Stability against breakup of charges (−1, −1, −1, +5, −2) of masses (10, 10, 2, 1, 1)

Five point charges move in continuous three-dimensional space, with H = Σ pᵢ²/2mᵢ + Σᵢ<ⱼ qᵢqⱼ/rᵢⱼ and ħ = 1. Particles 1 to 5 have charges −1, −1, −1, +5, −2 and masses 10, 10, 2, 1, 1. E is the bottom of the spectrum, at zero total momentum, with identical particles symmetric in space. Labels such as 14 name groups of particles. Is there a bound state, and by how much?

All bounds are rounded outwards (lower ones down, upper ones up). Percentages come from the printed numbers and, except the first trial function's, are rounded down.

By the HVZ theorem the continuum starts at the lowest breakup into two fragments. A trial energy proves binding only against lower bounds on those. A fragment with no attraction counts as 0, and a pair with attraction −g/r and ν = 1/mᵢ + 1/mⱼ has −g²/(2ν). Triples are bounded below by a verified local energy (Barta) or by their pairs, and quadruples by a splitting into triples. Upper bounds come from Gaussians or from their own breakups. Rounded outwards:
14, 24: g = 5, ν = 1.1, energy [−11.364, −11.363]
34: g = 5, ν = 1.5, energy [−8.334, −8.333]
45: g = 10, ν = 2, energy −25
124: [−25.041, −24.906], at least 110% below its pair 14
134, 234: [−19.787, −19.753], at least 73% below its pair 14
145, 245: [−32.802, −32.740], at least 30% below its pair 45
345: [−29.818, −29.743], at least 18% below its pair 45
1234: [−31.888, −30.992]
1245: [−41.456, −40.150]
1345, 2345: [−36.987, −36.193]

The breakups, up to symmetry, are:
fragments | their charges | energy
1245 + 3 | +1, −1 | [−41.456, −40.150]
1345 + 2 | +1, −1 | [−36.987, −36.193]
145 + 23 | +2, −2 | [−32.802, −32.740]
1234 + 5 | +2, −2 | [−31.888, −30.992]
345 + 12 | +2, −2 | [−29.818, −29.743]
123 + 45 | −3, +3 | −25
124 + 35 | +3, −3 | [−25.041, −24.906]
134 + 25 | +3, −3 | [−19.787, −19.753]
135 + 24 | −4, +4 | [−11.364, −11.363]
125 + 34 | −4, +4 | [−8.334, −8.333]
1235 + 4 | −5, +5 | 0
The lowest is 1245 + 3. If the lowest breakup has oppositely charged fragments, their 1/r tail binds them. Here every breakup is of that type. So the system is bound whatever a trial function gives.

A first trial function is exp(−Σ aᵢⱼrᵢⱼ²), with a₁₄ = a₂₄ = 2.9, a₃₄ = 0.21, a₄₅ = 6.1 and the rest zero. Its kinetic energy is (3/2)Σaν ≈ (3/2)(2 × 2.9 × 1.1 + 0.21 × 1.5 + 6.1 × 2) ≈ 28.3. Each ⟨1/r⟩ is √(8/(πΩ)), where Ω is the pair's resistance in a network of conductances aᵢⱼ: Ω₁₂ = 0.6897, Ω₁₃ = Ω₂₃ = 5.107, Ω₁₄ = Ω₂₄ = 0.3448, Ω₁₅ = Ω₂₅ = 0.5088, Ω₃₄ = 4.762, Ω₃₅ = 4.926, Ω₄₅ = 0.1639. The potential energy is 1.921 + 2 × 0.7061 − 10 × 2.718 + 4 × 2.237 − 5 × 0.7313 + 2 × 0.7190 − 10 × 3.942 ≈ −56.5. The total, about −28.2, is 32% short of −41.456.

Sums of such Gaussians, symmetrized and with every aᵢⱼ locally optimized as a random search adds terms, under a growing cap on their widths, give in ball arithmetic the upper bounds U. Margins are relative, and rounded down.
Gaussians | U | margin below −41.456 | below −40.150 (no proof) | seconds
1 | −35.0 | −15.6% | −12.9% | 0.02
4 | −40.1 | −3.28% | −0.125% | 0.1
12 | −41.2 | −0.618% | 2.61% | 0.6
35 | −41.542 | 0.207% | 3.46% | 1.9
100 | −41.604 | 0.357% | 3.62% | 5.9
300 | −41.612 | 0.376% | 3.64% | 32

U first passes −41.456 with 35 Gaussians. The system is bound, by at least 0.156. A separate splitting of H into triples gives E ≥ −44.41, so the binding energy is at most 4.26.

In the last trial state (⟨1/r⟩ is rounded so as to raise the energy, and ⟨r⟩ is uncertified):
pairs | qᵢqⱼ | ⟨1/r⟩ | ⟨r⟩ | ⟨r⟩ of the pair alone
12 | +1 | 4.5026 | 0.285 | –
13, 23 | +1 | 2.2984 | 0.614 | –
14, 24 | −5 | 5.2263 | 0.277 | 0.330
15, 25 | +2 | 3.2674 | 0.406 | –
34 | −5 | 2.5370 | 0.607 | 0.450
35 | +2 | 1.9684 | 0.695 | –
45 | −10 | 4.4381 | 0.345 | 0.300